Sharing the kinetic energy among the terms of the potential −2/r + 10 ln r + 4r³ + r⁶

In the continuum in three dimensions, H = −∇² + V(r) (ħ = 1, mass ½), with V(r) = −2/r + 10 ln r + 4r³ + r⁶. Bound the lowest level E for ℓ = 0, ℓ = 2 and ℓ = 4 by splitting H into four one-term problems. Errors, in brackets, are relative to the kinetic energy.

Bounds are rounded outwards (lower ones down, upper ones up), and the scaled levels ε are rounded down. Errors come from the printed numbers.

Give each term a share x of T = −∇². The lowest level of a sum is at least the sum of the lowest levels, which by scaling are 4ε/x for −2/r, 10[ε − ½ ln(10/x)] for 10 ln r, 4^(2/5) x^(3/5) ε for 4r³ and x^(3/4) ε for r⁶. Each ε is the level for coefficients of unit size. It depends on λ, where the centrifugal term is (λ² − ¼)/r². For −1/r, ε = −1/(1 + 2λ)². Validated node counts bound ε from below in the other cases. The best shares make ⟨T⟩ equal in the pieces' own ground states. Next, λ²/r² can have its own shares y, so that a piece's kinetic part is proportional to x(−d²/dr² − 1/(4r²)) + yλ²/r², and its own λ is λ√(y/x). The best y make the pieces agree on ⟨1/r²⟩ too. Moments are uncertified, as is a piece's slack, which is its energy in the true state minus its lowest level. Errors are measured from the middle of the true level's interval.

For ℓ = 0, λ = 0.5, and the true level has −5.0591 < E < −5.0590, ⟨T⟩ ≈ 9.26 and ⟨1/r²⟩ ≈ 15.5. With ε = −0.25, 1.04433, 3.45056 and 4.33859, equal shares give −4.000 − 8.001 + 2.615 + 1.534, or E ≥ −7.86 (30%), and ⟨T⟩ ≈ 16.0, 20.0, 6.28 and 4.60. Shares 0.332, 0.5517, 0.0997 and 0.0166 give −3.012 − 4.043 + 1.506 + 0.201, or E ≥ −5.35 (3.1%), with ⟨T⟩ ≈ 9.07, 9.06, 9.07 and 9.07, and ⟨1/r²⟩ ≈ 18.1, 14.7, 11.4 and 10.3. With both kinds of share:
term | x | y | own λ | ε | level | ⟨1/r²⟩ | share of slack
−2/r | 0.24 | 0.443 | 0.67931 | −0.179758 | −2.996 | 15.6 | 34%
10 ln r | 0.591 | 0.4938 | 0.45704 | 1.00879 | −4.055 | 15.6 | 9%
4r³ | 0.14 | 0.0547 | 0.31254 | 2.96711 | 1.588 | 15.6 | 35%
r⁶ | 0.029 | 0.0085 | 0.27070 | 3.51519 | 0.247 | 15.6 | 22%
This sums to E ≥ −5.22 (1.7%), so y removes 45% of the error. The radial function exp(−½(r/b)²) has ⟨H⟩ ≈ 1.5/b² − 2.25676/b + 0.18245 + 10 ln b + 9.02703b³ + 13.125b⁶. At b = 0.411 that is 8.880 − 5.491 − 8.709 + 0.627 + 0.063, so E ≤ −4.63 (4.6%). The radial function exp(−½(r/b)^1.4) has ⟨H⟩ ≈ 0.716131/b² − 1.65766/b + 3.65014 + 10 ln b + 32.5065b³ + 237.017b⁶. At b = 0.277 that is 9.3333 − 5.9843 − 9.1872 + 0.6909 + 0.1071, so E ≤ −5.040 (0.21%).

For ℓ = 2, λ = 2.5, and the true level has 15.0772 < E < 15.0773, ⟨T⟩ ≈ 14.7 and ⟨1/r²⟩ ≈ 1.69. With ε = −1/36, 2.0133, 9.14901 and 13.3541, equal shares give −0.4444 + 1.6886 + 6.9337 + 4.7214, or E ≥ 12.8 (15%), and ⟨T⟩ ≈ 1.78, 20.0, 16.6 and 14.2. Shares 0.0873, 0.343, 0.3477 and 0.222 give −1.273 + 3.270 + 8.451 + 4.319, or E ≥ 14.76 (2.2%), with ⟨T⟩ ≈ 14.6, 14.6, 14.6 and 14.6, and ⟨1/r²⟩ ≈ 1.94, 1.81, 1.62 and 1.52. With both kinds of share:
term | x | y | own λ | ε | level | ⟨1/r²⟩
−2/r | 0.028 | 0.106 | 4.8642 | −0.00868812 | −1.2412 | 1.70
10 ln r | 0.21 | 0.39 | 3.4069 | 2.2618 | 3.3018 | 1.70
4r³ | 0.412 | 0.317 | 2.1929 | 8.22136 | 8.4083 | 1.69
r⁶ | 0.35 | 0.187 | 1.8274 | 9.98789 | 4.5449 | 1.70
This sums to E ≥ 15.013 (0.44%), so y removes 80% of the error. The radial function r² exp(−½(r/b)²) has ⟨H⟩ ≈ 3.5/b² − 1.2036/b + 5.51578 + 10 ln b + 28.8865b³ + 86.625b⁶. At b = 0.487 that is 14.7574 − 2.4715 − 1.6791 + 3.3364 + 1.1556, so E ≤ 15.099 (0.15%).

For ℓ = 4, λ = 4.5, and the true level has 31.9420 < E < 31.9421, ⟨T⟩ ≈ 24.1 and ⟨1/r²⟩ ≈ 0.954. With ε = −0.01, 2.49711, 15.5358 and 25.0415, equal shares give −0.16 + 6.53 + 11.77 + 8.85, or E ≥ 26.9 (21%), and ⟨T⟩ ≈ 0.640, 20.0, 28.3 and 26.6. Shares 0.0408, 0.208, 0.3762 and 0.375 give −0.980 + 5.607 + 15.046 + 12.000, or E ≥ 31.67 (1.1%), with ⟨T⟩ ≈ 24.0, 24.0, 24.0 and 24.0, and ⟨1/r²⟩ ≈ 1.07, 1.02, 0.951 and 0.911. With both kinds of share:
term | x | y | own λ | ε | level | ⟨1/r²⟩
−2/r | 0.0097 | 0.0469 | 9.8949 | −0.00231365 | −0.9541 | 0.956
10 ln r | 0.098 | 0.235 | 6.9684 | 2.88484 | 5.7215 | 0.953
4r³ | 0.38 | 0.3731 | 4.4590 | 15.3995 | 15.0038 | 0.954
r⁶ | 0.5123 | 0.345 | 3.6928 | 20.0423 | 12.1364 | 0.955
This sums to E ≥ 31.907 (0.15%), so y removes 87% of the error. The radial function r⁴ exp(−½(r/b)^2.3) has ⟨H⟩ ≈ 7.87265/b² − 1.086/b + 6.33397 + 10 ln b + 32.0364b³ + 87.1521b⁶. At b = 0.572 that is 24.0618 − 1.8986 + 0.7478 + 5.9956 + 3.0525, so E ≤ 31.960 (0.074%).